Two coupled potential curves

(a) A particle on the line with two internal states has H = −d²/dx² + [[V₁, C], [C, V₂]] (ħ²/2m = 1), with V₁ = 4x² + x, V₂ = x² + 4 and C = 3x. Enclose its lowest energy E₀.
(b) As in (a), with V₁ = 4x² + 2x.
(c) As in (a), with V₁ = 4x² + 4x.

Bounds are rounded outwards (lower ones down, upper ones up). Gaps and percentages come from the rounded numbers as printed.

(a) Each channel obeys −d²/dx² ≥ W′ − W² with a W of its own. So with Uᵢ = Vᵢ + Wᵢ′ − Wᵢ², H ≥ E if U₁ > E and (U₁ − E)(U₂ − E) ≥ C² everywhere.

Take W₁ = W₂ = x, and E = 1/2. Then
  U₁ − E = 3x² + x + 1/2 = 3(x + 1/6)² + 5/12
  U₂ − E = 9/2
  (U₁ − E)(U₂ − E) − C² = 9x²/2 + 9x/2 + 9/4 = (9/2)(x + 1/2)² + 9/8
so E₀ ≥ 1/2 = 0.5.

Take W₁ = 4x/3 + 1/3 and W₂ = 2x/3, and E = 1. Then
  U₁ − E = 20x²/9 + x/9 + 2/9 = (1/72)(x + 4)² + 53x²/24
  U₂ − E = 5x²/9 + 11/3
  (U₁ − E)(U₂ − E) − C² = 100x⁴/81 + 5x³/81 − 59x²/81 + 11x/27 + 22/27 = (100/81)(x² + x/40 − 2/5)² + (49/648)(x + 20/7)² + 79x²/432
so E₀ ≥ 1.

Upper bound. Put exp(−a(x − bᵢ)²/2) in channel i, with overlap exp(−a(b₁ − b₂)²/4). For a = 5/3, b₁ = −1/3 and b₂ = −1, the channels' energies are 5/6 + 6/5 + 1/9 = 193/90 and 5/6 + 3/10 + 5 = 92/15, and their coupling is −2e^(−5/27). So E₀ ≤ 149/36 − √((359/180)² + 4e^(−10/27)) < 1.55.

So 1.00 ≤ E₀ ≤ 1.55, a gap of 35% of the height above the lower adiabatic curve's minimum (1.58). Numerically (uncertified) E₀ ≈ 1.442. On the same scale the lower bounds 0.50 and 1.00 miss it by 60% and 28%, and the upper by 6.8%.

(b) Take W₁ = W₂ = 3x/4 + 1/2, and E = 0. Then
  U₁ − E = 55x²/16 + 5x/4 + 1/2 = (55/16)(x + 2/11)² + 17/44
  U₂ − E = 7x²/16 − 3x/4 + 9/2
  (U₁ − E)(U₂ − E) − C² = 385x⁴/256 − 65x³/32 + 23x²/4 + 21x/4 + 9/4 = (385/256)x²(x − 52/77)² + (49/16)(x + 6/7)² + 1233x²/616
so E₀ ≥ 0.

Take W₁ = 4x/3 + 2/3 and W₂ = 2x/3 + 1/3, and E = 2/3. Then
  U₁ − E = 20x²/9 + 2x/9 + 2/9 = (1/18)(x + 2)² + 13x²/6
  U₂ − E = 5x²/9 − 4x/9 + 35/9
  (U₁ − E)(U₂ − E) − C² = 100x⁴/81 − 70x³/81 − x²/3 + 62x/81 + 70/81 = (x + 1/2)²[(100/81)(x − 17/20)² + 209/378] + (1/84)(x − 13/2)²
so E₀ ≥ 2/3 > 0.66.

For a = 2, b₁ = −1/2 and b₂ = −1, the channels' energies are 1 + 1 = 2 and 1 + 1/4 + 5 = 25/4, and their coupling is −9e^(−1/8)/4. So E₀ ≤ 33/8 − √((17/8)² + 81e^(−1/4)/16) < 1.22.

So 0.66 ≤ E₀ ≤ 1.22, a gap of 34% of the height above the lower adiabatic curve's minimum (1.63). Numerically (uncertified) E₀ ≈ 1.150. On the same scale the lower bounds 0.00 and 0.66 miss it by 71% and 30%, and the upper by 4.3%.

(c) Take W₁ = W₂ = 4x/5 + 3/5, and E = −1. Then
  U₁ − E = 84x²/25 + 76x/25 + 36/25 = (84/25)(x + 19/42)² + 79/105
  U₂ − E = 9x²/25 − 24x/25 + 136/25
  (U₁ − E)(U₂ − E) − C² = 756x⁴/625 − 1332x³/625 + 4299x²/625 + 9472x/625 + 4896/625 = (756/625)(x² − 37x/42 − 4/3)² + (12506/1875)(x + 12/13)² + 32752x²/13125
so E₀ ≥ −1.

Take W₁ = 3x/2 + 5/4 and W₂ = 3x/4 + 1/2, and E = −1/4. Then
  U₁ − E = 7x²/4 + x/4 + 3/16 = (7/4)(x + 1/14)² + 5/28
  U₂ − E = 7x²/16 − 3x/4 + 19/4
  (U₁ − E)(U₂ − E) − C² = 49x⁴/64 − 77x³/64 − 203x²/256 + 67x/64 + 57/64 = (49/64)(x² − 11x/14 − 7/8)² + (19/256)(x − 3/76)² + 5921/19456
so E₀ ≥ −1/4 = −0.25.

For a = 7/4, b₁ = −3/4 and b₂ = −5/4, the channels' energies are 7/8 + 8/7 − 3/4 = 71/56 and 7/8 + 2/7 + 89/16 = 753/112, and their coupling is −3e^(−7/64). So E₀ ≤ 895/224 − √((611/224)² + 9e^(−7/32)) < 0.166.

So −0.250 ≤ E₀ ≤ 0.166, a gap of 24% of the height above the lower adiabatic curve's minimum (1.72). Numerically (uncertified) E₀ ≈ 0.1420. On the same scale the lower bounds −1.000 and −0.250 miss it by 66% and 23%, and the upper by 1.4%.